Bounds on CH₂⁶⁺ (line, R = 1.5 bohr) carried over from other molecules

Two electrons move in the continuum around fixed nuclei: H(1), C and H(2) lie on a line in that order, with spacing R, where R = 1.5. In atomic units Ĥ = h₁ + h₂ + 1/r₁₂, with h = −∇²/2 − 1/r_H(1) − 6/r_C − 1/r_H(2). Energies omit the nuclear repulsion, 2·6/1.5 + 1/3 ≈ 8.333. The point group is D∞h, of whose rotations about the z axis only multiples of 45° are used to sort the states. How well do certified results for other charges and sizes bound the energy E of its lowest singlet and triplet, with no new integral?

Bounds are rounded outwards (lower ones down, upper ones up), with L/κ and its weighted sum rounded down and the cost of missing charge up. Percentages come from the printed numbers.

Let another molecule have the certified lower bound L, and fit on some of these centres when enlarged κ times. Scaling gives κT − ΣZ/r + 1/r₁₂ ≥ L/κ with its charges Z, where T is the kinetic energy. Averaging over equivalent placings shares those charges out. From a library of solved molecules of comparable charge and size, a linear program picks some, with weights w that use no more repulsion than Ĥ has (Σw ≤ 1), and leave a share t = 1 − Σwκ ≥ 0 of T. If charges totalling z are missing once w is rounded down, they and tT are bounded like a hydrogenic atom, which costs z²/t for singlets and 5z²/(8t) for triplets. Then E is at least Σ wL/κ less that cost. Each row names a molecule, its charges and the centres that it is put on, and κ is the first two centres' distance here over that in the molecule (rounded up if irrational). The linear program is run with molecules of up to two and then three centres, and a run is left out if it closes under a tenth of the remaining gap to the direct upper bound below.

singlets of diatomics | L | κ | Z at H(1) | Z at C | L/κ | w
LiHe³⁺ (3, 2) on C, H(1) | −8.620 | 1.5/3 = 0.5 | 1 | 3 | −17.240 | 0.889
BH⁴⁺ (5, 1) on C, H(1) | −23.032 | 1.5/2 = 0.75 | 0.5 | 5 | −30.710 | 0.055
NLi⁸⁺ (7, 3) on C, H(1) | −49.591 | 1.5/1.25 = 1.2 | 1.5 | 7 | −41.326 | 0.055
weighted sum |  | 0.55175 | 0.999 | 3.327 | −19.2884 | 0.999

With z = 2·0.001 + 2.673 and t = 0.44825, E ≥ −19.2884 − 15.9635 = −35.2519. From above, the library's best singlet trial function for this shape, that of CHeH⁷⁺ (2, 6, 1) on H(1), C, H(2), with κ = 1, has T ≤ 32.402, 1/r₁₂ ≤ 3.439 and Σ1/r ≥ 1.335 at H(1), 11.374 at C and 1.331 at H(2), so E ≤ 32.402 + (3.439 − 1.335 − 6·11.374 − 1.331) ≤ −35.069.

triplets of diatomics | L | κ | Z at H(1) | Z at C | L/κ | w
BeHe⁴⁺ (4, 2) on C, H(1) | −12.552 | 1.5/2 = 0.75 | 1 | 4 | −16.736 | 1/27
BH⁴⁺ (5, 1) on C, H(1) | −15.928 | 1.5/2 = 0.75 | 0.5 | 5 | −21.238 | 11/27
CH⁵⁺ (6, 1) on C, H(1) | −23.370 | 1.5/1.25 = 1.2 | 0.5 | 6 | −19.475 | 2/27
NLi⁸⁺ (7, 3) on C, H(1) | −36.547 | 1.5/1.25 = 1.2 | 1.5 | 7 | −30.456 | 13/27
weighted sum |  | 1 | 1 | 6 | −25.3790 | 1

No charge is missing, so E ≥ −25.3790.

triplets of up to three centres | L | κ | Z at H(1) | Z at C | L/κ | w
BeH₂⁴⁺ (1, 4, 1) on H(1), C, H(2) | −11.418 | 1.5/2 = 0.75 | 1 | 4 | −15.224 | 0.49
BH₂⁵⁺ (1, 5, 1) on H(1), C, H(2) | −16.775 | 1.5/2 = 0.75 | 1 | 5 | −22.367 | 0.509
weighted sum |  | 0.74925 | 0.999 | 4.505 | −18.8446 | 0.999

With z = 2·0.001 + 1.495 and t = 0.25075, E ≥ −18.8446 − 5.5858 = −24.4304. From above, the library's best triplet trial function for this shape, that of BH₂⁵⁺ (1, 5, 1) on H(1), C, H(2), with κ = 0.75, has T ≤ 14.696, 1/r₁₂ ≤ 0.827 and Σ1/r ≥ 1.064 at H(1)/H(2) and 6.033 at C, so E ≤ 14.696/0.75² + (0.827 − 2·1.064 − 6·6.033)/0.75 ≤ −23.872.

Solving this system directly shows the losses. In brackets is each bound's distance from the direct upper bound, relative to the ionization energy (the ion's ground energy, from a separate trial function, less this level's upper bound: −19.333 + 35.073 = 15.740 for ¹Σg⁺, −19.333 + 24.133 = 4.800 for ³Σu⁺):

spin | direct enclosure | direct, without electron repulsion | carried lower bounds | carried upper bound
singlet | [−35.0731328, −35.0731005] | −38.672 (23%) | −35.2519 (1.1%) | −35.069 (0.026%)
triplet | [−24.133921, −24.133596] | −25.373 (26%) | −25.3790 (26%), −24.4304 (6.2%) | −23.872 (5.4%)

The carried bounds alone put the triplet at least 10.6386 above the singlet.